Closed-form bounds for a benzenoid C₂₆H₁₆ hydrocarbon of six rings in the Hubbard model

The molecule is C₂₆H₁₆, with the SMILES c1ccc2c(c1)ccc1cc3cc4ccc5ccccc5c4cc3cc12. Its 26 carbons, numbered in that order, have one π orbital each, and the 31 bonds are 1–2–3–4–5–6, 7–8–…–26, 1–6, 4–26, 5–7, 9–26, 11–24, 13–22 and 16–21. The Hamiltonian is H = −t Σ hᵢⱼ + U Σ nᵢ↑nᵢ↓, where hᵢⱼ = Σσ (c†ᵢσ cⱼσ + h.c.) hops along a bond. Here t = 1 and U = 3, so energies are in units of t.

We bracket E₀, the lowest energy of this finite lattice model with 26 π electrons, from the bond graph and its spectrum. Working figures are rounded, while bounds come from interval arithmetic.

Bounds are rounded outwards (lower ones down, upper ones up), and working figures to the nearest. Gaps and percentages come from the printed bounds, and a percentage after “at least” is rounded down.

The graph is bipartite, with the 13 atoms 1, 3, 5, 8, 10, 12, 14, 16, 18, 20, 22, 24 and 26 on one sublattice and 13 on the other, so by Lieb's theorem the ground state has spin 0. Its adjacency matrix A has no zero eigenvalues, and the eigenvalues are ±x, where y = x² solves y¹³ − 31y¹² + 419y¹¹ − … − 256 = 0. So x = 2.5319, 2.3869, 2.1031, 1.7962, 1.5928, 1.4142 (twice), 1.2148, 1.1427, 0.8683, 0.8004, 0.6323 and 0.3607. Dropping the repulsion gives E₀ ≥ −2Σx ≥ −36.517.

Langer and Mattis's bound splits H − 19.5 by spin, into two copies of Tσ + 0.75Σsᵢ(nᵢσ − ½), where Tσ is one spin's hopping and sᵢ = 2nᵢ,−σ − 1 = ±1 is conserved. With s the diagonal matrix of those signs, each is at least −½tr√(A² + 0.5625 − 0.75(As + sA)). Changing sign on one sublattice reverses only the last term, so by concavity it can be dropped:
E₀ ≥ 19.5 − tr√(A² + 0.5625) ≈ 19.5 − 2(2.6406 + 2.5020 + 2.2328 + 1.9465 + 1.7605 + 2×1.6008 + 1.4277 + 1.3668 + 1.1474 + 1.0969 + 0.9810 + 0.8322) = −22.7720, and the certified bound is E₀ ≥ −22.772.

Counting closed walks avoids the eigenvalues. From tr A² = 62, Jensen's inequality gives E₀ ≥ 19.5 − 26√(31/13 + 0.5625) ≥ −25.135. The graph has 31 bonds, 46 two-bond paths, 68 three-bond paths, 10 three-armed stars and six 6-cycles, so tr A⁴ = 2×31 + 4×46 = 246 and tr A⁶ = 2×31 + 12×46 + 6×68 + 12×10 + 12×6 = 1214. The Gauss rule with these moments of y = x² has nodes at the roots of 319y² − 2039y + 1844, 1.0904 and 5.3015, with weights 18.0091 and 7.9909. It can only overestimate √(y + 0.5625), whose fourth derivative is negative, so E₀ ≥ −23.004, which recovers 90% of the 2.363 that Jensen lost.

For upper bounds, let the two spins fill the negative levels of −A with opposite staggered potentials ±Δ. At Δ = 0.8, with ω = √(x² + Δ²), each eigenvalue ±x contributes −x²/ω to the hopping energy and Δ/ω to the total staggered moment.

x | eigenvalues | ω | x²/ω | Δ/ω
2.5319 | 2 | 2.655 | 2.415 | 0.301
2.3869 | 2 | 2.517 | 2.264 | 0.318
2.1031 | 2 | 2.250 | 1.966 | 0.356
1.7962 | 2 | 1.966 | 1.641 | 0.407
1.5928 | 2 | 1.782 | 1.424 | 0.449
1.4142 | 4 | 1.625 | 1.231 | 0.492
1.2148 | 2 | 1.455 | 1.014 | 0.550
1.1427 | 2 | 1.395 | 0.936 | 0.573
0.8683 | 2 | 1.181 | 0.638 | 0.677
0.8004 | 2 | 1.132 | 0.566 | 0.707
0.6323 | 2 | 1.020 | 0.392 | 0.784
0.3607 | 2 | 0.878 | 0.148 | 0.911

The hopping energy is −31.732, and the moment per atom is m = 0.5398. Each atom's double occupancy is (1 − mᵢ²)/4, and uneven moments only lower the total, so this spin-density wave's repulsion is at most 19.5(1 − m²) ≈ 13.818, and E₀ ≤ −17.914. A self-consistent unrestricted determinant reaches −17.972, with |n↑ − n↓| = 0.63 (10, 12), 0.62 (23, 25), 0.60 (7, 8, 14, 15), 0.59 (6, 17), 0.58 (3, 20), 0.57 (1, 2, 18, 19), 0.48 (22, 26), 0.47 (4, 9, 11, 13, 21, 24) and 0.46 (5, 16) on the atoms in brackets.

The free determinant Φ can also be mixed with Σ(nᵢ↑ − ½)(nᵢ↓ − ½)Φ. Φ's bond orders pᵢⱼ = (sign A)ᵢⱼ are 0.629 (1–2), 0.699 (1–6), 0.694 (2–3), 0.598 (3–4), 0.546 (4–5), 0.445 (4–26), 0.583 (5–6), 0.492 (5–7), 0.784 (7–8), 0.493 (8–9), 0.634 (9–10), 0.493 (9–26), 0.577 (10–11), 0.474 (11–24), 0.652 (22–23) and 0.574 (23–24) up to symmetry. Before rounding, they have Σp⁴ = 4.402 over all pairs and Σp³ = 6.788 over bonds. By Wick's theorem the new state has norm² v = (26 + 2×4.402)/16 = 2.175, and lies (36.517 + 2×6.788)/(4v) = 5.758 above Φ. This two-state mixture has about −17.017 + 2.879 − √(2.879² + 9v), and gives E₀ ≤ −19.416.

A product of singlets puts the six-electron ground state on the hexagons {1, 2, 3, 4, 5, 6}, {9, 10, 11, 24, 25, 26} and {16, 17, 18, 19, 20, 21} (at most −4.4333 each) and the two-electron one on 7–8, 12–13, 14–15 and 22–23 (1.5 − √6.25 = −1.0000 each). The other nine bonds average to zero, so E₀ ≤ −17.299.

With the two-state mixture, −22.772 ≤ E₀ ≤ −19.416, a gap of 17% of that state's binding energy from separate atoms. A matrix-product state of bond dimension 200 reaches −20.794, so at least 41% of that gap is on the upper side. Redoing the closed-form constructions at other U, with Δ retuned (to 0, the free determinant, for U ≤ 2), gives:

U | E₀ ≥ | ≤ spin-density wave | ≤ two-state mixture | ≤ product of singlets | gap to the best of these
0.5 | −33.458 | −33.266 | −33.359 | −28.887 | 0.30%
1 | −30.762 | −30.016 | −30.372 | −26.049 | 1.3%
2 | −26.289 | −23.516 | −24.759 | −21.172 | 6.2%
4 | −19.966 | −14.210 | −14.202 | −14.319 | 39%
8 | −12.990 | −7.567 | 6.217 | −8.032 | 62%
16 | −7.331 | −3.851 | 46.590 | −4.165 | 76%